Two strictly correlated electrons in a nanocrystal of 16 cubes

In continuous space, the density ρ is constant on unit cubes, listed with their lowest corners: A (0,0,0) 0.2, B (1,0,0) 0.1, C (0,1,0) 0.2, D (1,1,0) 0.05, E (1,2,0) 0.05, F (2,2,0) 0.2, G (0,0,1) 0.15, H (1,0,1) 0.2, J (0,1,1) 0.2, K (1,1,1) 0.15, L (2,1,1) 0.05, M (0,2,1) 0.2, P (1,2,1) 0.05, Q (2,2,1) 0.1, R (1,3,1) 0.05, Y (2,1,2) 0.05. Pairs at distance d repel with w = 1/√(d² + 1). V is the least mean repulsion of any plan, a joint distribution of the 2 positions with density ρ.

Bounds on V are rounded outwards (lower ones down, upper ones up), and the constant κ is rounded up. Gaps come from the printed numbers.

With ∫rρ = (2.45, 3.05, 2.25) and ∫r²ρ = 13.90, the mean d² of a pair is at most about 2(13.90 − 20.37/2) = 7.43, which would need a fixed centre of mass. As w is falling and convex in d², V ≥ 0.344.

A plan on cell centres becomes a continuous one, with the same distances, when all particles slide together across their cells. This one gives V ≤ 0.406:
probability | cells | d² | repulsion, rounded
0.15 | AK | 3 | 0.500
0.05 | AP | 6 | 0.378
0.1 | BM | 6 | 0.378
0.05 | CH | 3 | 0.500
0.05 | CL | 5 | 0.408
0.05 | CQ | 6 | 0.378
0.05 | CY | 8 | 0.333
0.05 | DG | 3 | 0.500
0.05 | EG | 6 | 0.378
0.2 | FJ | 6 | 0.378
0.05 | GQ | 8 | 0.333
0.1 | HM | 5 | 0.408
0.05 | HR | 9 | 0.316

For a lower bound, take any plan and round each coordinate up or down at random, independently and without bias, to a mesh of spacing h. That adds a variance of h²/6 on average, so if w″ ≤ κ the repulsion rises by at most κh²/6 for each pair and axis, or κh²/2 in all. Here w″ peaks at d² = 1.5, and κ = 0.203 suffices. Whatever the plan, each cell's weight goes equally to its corners, giving node occupations m. So for any potential u on the nodes, the rounded plan costs at least the mesh bound, Σmu + min(repulsion − Σu), minimized over all their configurations. For h = 1, with an optimal u rounded:
y = 0, z = 0, x = 0, 1, 2: m = 0.025, 0.0375, 0.0125; u = 0.08, 0.098, 0.08
y = 1, z = 0, x = 0, 1, 2: m = 0.05, 0.06875, 0.01875; u = 0.119, 0.172, 0.124
y = 2, z = 0, x = 0, 1, 2, 3: m = 0.025, 0.0375, 0.0375, 0.025; u = 0.12, 0.167, 0.133, 0.075
y = 3, z = 0, x = 1, 2, 3: m = 0.00625, 0.03125, 0.025; u = 0.092, 0.075, 0.028
y = 0, z = 1, x = 0, 1, 2: m = 0.04375, 0.08125, 0.0375; u = 0.098, 0.141, 0.111
y = 1, z = 1, x = 0, 1, 2, 3: m = 0.09375, 0.15625, 0.06875, 0.00625; u = 0.172, 0.247, 0.186, 0.079
y = 2, z = 1, x = 0, 1, 2, 3: m = 0.075, 0.1125, 0.08125, 0.04375; u = 0.181, 0.256, 0.194, 0.088
y = 3, z = 1, x = 0, 1, 2, 3: m = 0.025, 0.04375, 0.05625, 0.0375; u = 0.106, 0.134, 0.12, 0.045
y = 4, z = 1, x = 1, 2: m = 0.00625, 0.00625; u = 0.028, 0.013
y = 0, z = 2, x = 0, 1, 2: m = 0.01875, 0.04375, 0.025; u = 0.08, 0.111, 0.08
y = 1, z = 2, x = 0, 1, 2, 3: m = 0.04375, 0.0875, 0.05625, 0.0125; u = 0.142, 0.2, 0.155, 0.066
y = 2, z = 2, x = 0, 1, 2, 3: m = 0.05, 0.075, 0.05, 0.025; u = 0.151, 0.194, 0.156, 0.075
y = 3, z = 2, x = 0, 1, 2, 3: m = 0.025, 0.0375, 0.025, 0.0125; u = 0.089, 0.12, 0.089, 0.028
y = 4, z = 2, x = 1, 2: m = 0.00625, 0.00625; u = 0.013, 0
y = 1, z = 3, x = 2, 3: m = 0.00625, 0.00625; u = 0.08, 0.019
y = 2, z = 3, x = 2, 3: m = 0.00625, 0.00625; u = 0.075, 0.028
Rounded down, Σmu is 0.2976 and the minimum is 0.0405, with particles at (1, 0, 1) and (2, 3, 1).

Finer meshes, with upper bounds from sliding plans across cells of side h (the best of which stands for V in gap/V), give
h | nodes | mesh bound | κh²/2, rounded up | V ≥ | V ≤ | gap/V | time
1 | 51 | 0.338 | 0.102 | 0.236 | 0.406 | 46% | 0.01 s
1/2 | 245 | 0.359 | 0.026 | 0.333 | 0.378 | 12% | 0.06 s
1/3 | 679 | 0.3641 | 0.0113 | 0.3528 | 0.3723 | 5.3% | 0.5 s
1/4 | 1449 | 0.3657 | 0.0064 | 0.3593 | 0.3705 | 3.0% | 2 s

Averages over the finest plan (uncertified):
one electron in | its partner's position | distance
A, around (0.5, 0.5, 0.5) | (1.6, 2.3, 1.6) | 2.5
B, around (1.5, 0.5, 0.5) | (0.6, 2.3, 1.7) | 2.4
C, around (0.5, 1.5, 0.5) | (2.1, 1.4, 1.9) | 2.5
D, around (1.5, 1.5, 0.5) | (0.5, 1.3, 1.9) | 2.2
E, around (1.5, 2.5, 0.5) | (0.9, 0.4, 1.7) | 2.6
F, around (2.5, 2.5, 0.5) | (0.6, 1.0, 1.5) | 2.7
G, around (0.5, 0.5, 1.5) | (2.0, 2.4, 0.7) | 2.7
H, around (1.5, 0.5, 1.5) | (0.7, 2.4, 0.9) | 2.4
J, around (0.5, 1.5, 1.5) | (2.4, 1.8, 0.6) | 2.5
K, around (1.5, 1.5, 1.5) | (0.5, 1.3, 0.5) | 2.3
L, around (2.5, 1.5, 1.5) | (0.2, 1.5, 0.9) | 2.5
M, around (0.5, 2.5, 1.5) | (1.4, 0.5, 0.9) | 2.5
P, around (1.5, 2.5, 1.5) | (0.6, 0.3, 0.7) | 2.6
Q, around (2.5, 2.5, 1.5) | (0.5, 0.9, 0.8) | 2.8
R, around (1.5, 3.5, 1.5) | (1.1, 0.9, 1.1) | 2.8
Y, around (2.5, 1.5, 2.5) | (0.7, 1.4, 0.5) | 2.7